Two-sided bounds on the π ionization energies of cycl[3.3.3]azine

Cycl[3.3.3]azine, C₁₂H₉N, has the SMILES C1=CC2=CC=CC3=CC=CC(=C1)N23, whose order numbers its heavy atoms. It is held planar, with these (y, z) in Å and their images under y → −y: C1 (2.43, 1.40), C2 (2.44, 0.02), C3 (1.22, −0.71), C4 (1.20, −2.12), C5 (0, −2.81), C10 (−1.23, 2.10), C11 (0, 1.41), N13 (0, 0). Hydrogens lie on the outer bisectors, with C–H = 1.09 Å. Ĥ is the Coulomb Hamiltonian of 6 of its 14 valence π electrons (82 electrons in all are frozen) in 9 orbitals: π₅² π₆² π₇² of Hartree–Fock (RHF) in 6-31G, and the 6 virtual π combinations closest to the STO-3G space. Its rounded integrals define a finite-basis problem, not the continuum one. Energies are in eV, with totals counted from E(RHF) = −513.874 Eh. The Fock levels are π₅ −9.50 (18% each on C2 and C8), π₆ −9.49 (14% each on C4 and C6), π₇ −5.24, π₈ 3.71 (19% on N13), π₉ 5.51 (17% each on C3 and C7), π₁₀ 5.53 (24% on C11), π₁₁ 10.21 (17% each on C1 and C9), π₁₂ 10.22 (22% on C5) and π₁₃ 13.01. Percentages are uncertified weights of orbitals on atoms and, below, of vectors in excitations i → a of the RHF determinant (only the largest are listed).

ψ is the lowest of 1280 ¹A₁ states (in C₂v). Bound the vertical ionization energies I₁ ≤ I₂ ≤ …, counted within each symmetry, to ²A₂ and ²B₁ states of C₁₂H₉N⁺ in the same orbitals, with trial spaces of up to n + 1 holes and n particles (1h, 2h1p, …) and sharp floors under higher levels. Bounds are rounded outwards. Widths are taken from the printed bounds; other table entries, intermediate steps and diagnostics use unrounded values.

As exceptions, the intervals for I + ε and comparisons between bounds come from the printed numbers. In the tables, the Ritz value θ₁ is an upper bound, and so is rounded up.

A converged Temple bound fixes ψ's energy at −1.0745. Counted from there, Ritz values θ_j are upper bounds on I_j. Let W be the Gram matrix of their residuals, with W₁₁ = σ₁². Let β_m be level m + 1, rounded down after an untimed diagonalization and proved by a Cholesky factorization, so that I_(m+1) ≥ β_m. If θ_m < β_m, the eigenvalues of the m×m matrix θ_j δ_jk − W_jk/√((β_m − θ_j)(β_m − θ_k)) are lower bounds on I₁ to I_m (Lehmann; Temple for m = 1).

²A₂ has 940 states, beginning with 93% π₇ hole, 68% π₆ hole, 48% π₇² → π₉ and 62% π₅ π₇ → π₈, and β₁ = 8.82, β₂ = 11.05 and β₃ = 12.41. The bare π₇ hole has θ = 5.236 + 1.074, and 36% of its variance is from 2h1p terms; its largest part is 12% π₅ π₆ → π₈. At 3h2p, θ₁ = 5.143, θ₂ = 8.916, W₁₁ = 1.253, W₂₂ = 2.690 and |W₁₂| = 0.01715. Temple gives I₁ ≥ 5.143 − 1.253/(8.82 − 5.143) ≈ 4.80. For m = 2 the diagonal is 5.143 − 1.253/5.907 = 4.93 and 8.916 − 2.690/2.134 = 7.66, and the coupling 0.01715/√(5.907×2.134) = 0.00483, so I₁ ≥ 4.93 and I₂ ≥ 7.65.
space | size | ms | θ₁ | σ₁ | I₁ ≥ (m = 1) | I₁ ≥ (m = 2) | I₁ ≥ (m = 3) | I₂ without β₁
1h | 2 | 4 | 6.32 | 4.69 | −2.47 | −30.09 | – | [1.66, 10.57]
2h1p | 28 | 4 | 5.68 | 3.71 | 1.29 | −1.52 | −14.02 | [3.62, 9.59]
3h2p | 180 | 5 | 5.15 | 1.12 | 4.80 | 4.93 | 4.97 | [7.65, 8.92]
4h3p | 522 | 35 | 5.114 | 0.497 | 5.046 | 5.071 | 5.079 | [8.72, 8.84]
5h4p | 838 | 130 | 5.1080 | 0.0346 | 5.1076 | 5.1077 | 5.1077 | [8.8192, 8.8231]
At 3h2p, m = 3 is 1.9 times as tight as Temple. At 2h1p, m = 3 is 4.5 times looser than Temple.

²B₁ has 950 states, beginning with 66% π₅ hole, 87% π₇² → π₈, 48% π₇² → π₁₀ and 63% π₆ π₇ → π₈, and β₁ = 8.90, β₂ = 11.06 and β₃ = 12.40. The bare π₅ hole has θ = 9.503 + 1.074, and 17% of its variance is from 2h1p terms; its largest part is 7.8% π₇² → π₁₀. At 4h3p, Temple gives I₁ ≥ 8.829 − 0.6086²/(8.90 − 8.829) > 3.60.
space | size | ms | θ₁ | σ₁ | I₁ ≥ (m = 1) | I₁ ≥ (m = 2) | I₁ ≥ (m = 3)
1h | 1 | 2 | 10.58 | 4.44 | – | – | –
2h1p | 29 | 4 | 9.59 | 4.03 | – | −1.45 | −14.81
3h2p | 180 | 8 | 8.92 | 1.65 | – | 5.13 | 5.35
4h3p | 528 | 40 | 8.83 | 0.609 | 3.60 | 8.66 | 8.72
5h4p | 842 | 120 | 8.8209 | 0.122 | 8.6321 | 8.8141 | 8.8166
At 4h3p, m = 3 is 48 times as tight as Temple.

The best bounds, including those from β, compare with Koopmans' theorem (ε is the Fock level, as rounded) as follows, for the distinct tabulated levels enclosed to within 2 eV:
state | largest part | I | width/I | Koopmans' −ε | I + ε
1 ²A₂ | 93% π₇ hole | [5.1077, 5.1080] | 0.0059% | 5.24 | [−0.1323, −0.1320]
1 ²B₁ | 66% π₅ hole | [8.8166, 8.8209] | 0.049% | 9.50 | [−0.6834, −0.6791]
2 ²A₂ | 68% π₆ hole | [8.82, 8.8231] | 0.035% | 9.49 | [−0.6700, −0.6669]

The order of 1 ²B₁ and 2 ²A₂ is not decided.